Which solvable potential comes closest to a spiked oscillator?

In the continuum in three dimensions, H = −∇² + V(r) (ħ = 1, mass ½), with V(r) = r² + 100/√r. With n radial nodes, bound the levels (n = 0, ℓ = 1), (n = 1, ℓ = 0), (n = 0, ℓ = 2) and (n = 2, ℓ = 0) by pointwise comparison with solvable potentials. Errors, in brackets, are relative to the kinetic energy.

Bounds are rounded outwards (lower ones down, upper ones up). Errors and the gap come from the printed numbers.

Let U be V plus the centrifugal term. If U − W ≥ c everywhere, min–max puts each level above c plus W's level, and U − W ≤ c puts it below. Each c is proved in interval arithmetic, for rounded parameters. Only some of the forms tried are listed. On each side the last is the best, leaving aside any that barely improves on a simpler one. Errors are measured from the middle of the node count's interval.

For n = 0, ℓ = 1, U = r² + 100/√r + 2/r², and a validated node count gives 67.4138 < E < 67.4139, with a kinetic energy near 0.962.
- The Morse form, W = α²b²(e^(−2α(r − s)) − 2e^(−α(r − s))), has the level −α²(b − n − ½)² if b > n + ½, on the whole line, which only lowers it. With α = 0.14, s = 3.64 and b = 81.5: W = 130.1881[e^(−0.28(r − 3.64)) − 2e^(−0.14(r − 3.64))] and U − W ≥ 195.9961, tightest at r ≈ 4.2. Adding −(0.14·81)² ≈ −128.5956 gives E ≥ 67.400 (1.4%).
- The pseudoharmonic form, W = s(s − 1)/r² + b²r², has the level b(4n + 2s + 1). With s = 13.7 and b = 1: W = 173.99/r² + r² and U − W ≤ 39.4343, tightest at r ≈ 3.6. Adding 1·28.4 ≈ 28.4000 gives E ≤ 67.835 (44%).
- The trigonometric Rosen–Morse form, W = s(s − 1)α²/sin²(αr) − bα cot(αr), has the level −b²/(2n + 2s)² + α²(n + s)² inside a wall at π/α. With α = 0.37, s = 11.3 and b = 19.7: W = 15.933791/sin²(0.37r) − 7.289 cot(0.37r) and U − W ≤ 50.735, tightest at r ≈ 4.3. Adding 4.181² − (19.7/22.6)² ≈ 16.7209 gives E ≤ 67.456 (4.4%).
The gap is 5.8%. This is how far the two best curves lie from U:
r | 2.6 | 3.1 | 3.7 | 4.3 | 4.9
probability inside r | 2% | 14% | 50% | 86% | 98%
Morse, below | 0.0671 | 0.0034 | 0.0065 | 0.0003 | 0.0559
trigonometric Rosen–Morse, above | 0.2578 | 0.0090 | 0.0209 | 0.0001 | 0.1734

For n = 1, ℓ = 0, U = r² + 100/√r, and a validated node count gives 70.4478 < E < 70.4479, with a kinetic energy near 2.41.
- Morse, with α = 0.13, s = 3.63 and b = 95.8: W = 155.102116[e^(−0.26(r − 3.63)) − 2e^(−0.13(r − 3.63))] and U − W ≥ 220.6883, tightest at r ≈ 2.7. Adding −(0.13·94.3)² ≈ −150.2831 gives E ≥ 70.405 (1.8%).
- Pseudoharmonic, with s = 13.6 and b = 1: W = 171.36/r² + r² and U − W ≤ 39.483, tightest at r ≈ 3.6. Adding 1·32.2 ≈ 32.200 gives E ≤ 71.69 (52%).
- Trigonometric Rosen–Morse, with α = 0.37, s = 10.7 and b = 18.4: W = 14.208851/sin²(0.37r) − 6.808 cot(0.37r) and U − W ≤ 52.444, tightest at r ≈ 2.8 and 4.7. Adding 4.329² − (18.4/23.4)² ≈ 18.122 gives E ≤ 70.57 (5.1%).

For n = 0, ℓ = 2, U = r² + 100/√r + 6/r², and a validated node count gives 67.7236 < E < 67.7237, with a kinetic energy near 1.27.
- Morse, with α = 0.15, s = 3.67 and b = 71.6: W = 115.3476[e^(−0.3(r − 3.67)) − 2e^(−0.15(r − 3.67))] and U − W ≥ 181.4484, tightest at r ≈ 4.3. Adding −(0.15·71.1)² ≈ −113.7422 gives E ≥ 67.706 (1.4%).
- Pseudoharmonic, with s = 14.1 and b = 1: W = 184.71/r² + r² and U − W ≤ 38.934, tightest at r ≈ 3.7. Adding 1·29.2 ≈ 29.200 gives E ≤ 68.14 (33%).
- Trigonometric Rosen–Morse, with α = 0.37, s = 11.4 and b = 18.9: W = 16.230864/sin²(0.37r) − 6.993 cot(0.37r) and U − W ≤ 50.6602, tightest at r ≈ 4.3. Adding 4.218² − (18.9/22.8)² ≈ 17.1044 gives E ≤ 67.765 (3.3%).

For n = 2, ℓ = 0, U = r² + 100/√r, and a validated node count gives 73.6664 < E < 73.6665, with a kinetic energy near 4.05.
- Morse, with α = 0.13, s = 3.63 and b = 96: W = 155.7504[e^(−0.26(r − 3.63)) − 2e^(−0.13(r − 3.63))] and U − W ≥ 221.3261, tightest at r ≈ 2.7 and 5.0. Adding −(0.13·93.5)² ≈ −147.7440 gives E ≥ 73.582 (2.1%).
- Pseudoharmonic, with s = 13.7 and b = 1: W = 173.99/r² + r² and U − W ≤ 39.283, tightest at r ≈ 3.6. Adding 1·36.4 ≈ 36.400 gives E ≤ 75.69 (50%).
- Trigonometric Rosen–Morse, with α = 0.36, s = 10.8 and b = 21.9: W = 13.716864/sin²(0.36r) − 7.884 cot(0.36r) and U − W ≤ 53.429, tightest at r ≈ 2.6 and 5.1. Adding 4.608² − (21.9/25.6)² ≈ 20.502 gives E ≤ 73.94 (6.8%).

By these comparisons, the step from (n = 0, ℓ = 2) up to (n = 1, ℓ = 0) is between 2.64 and 2.87, which proves their order.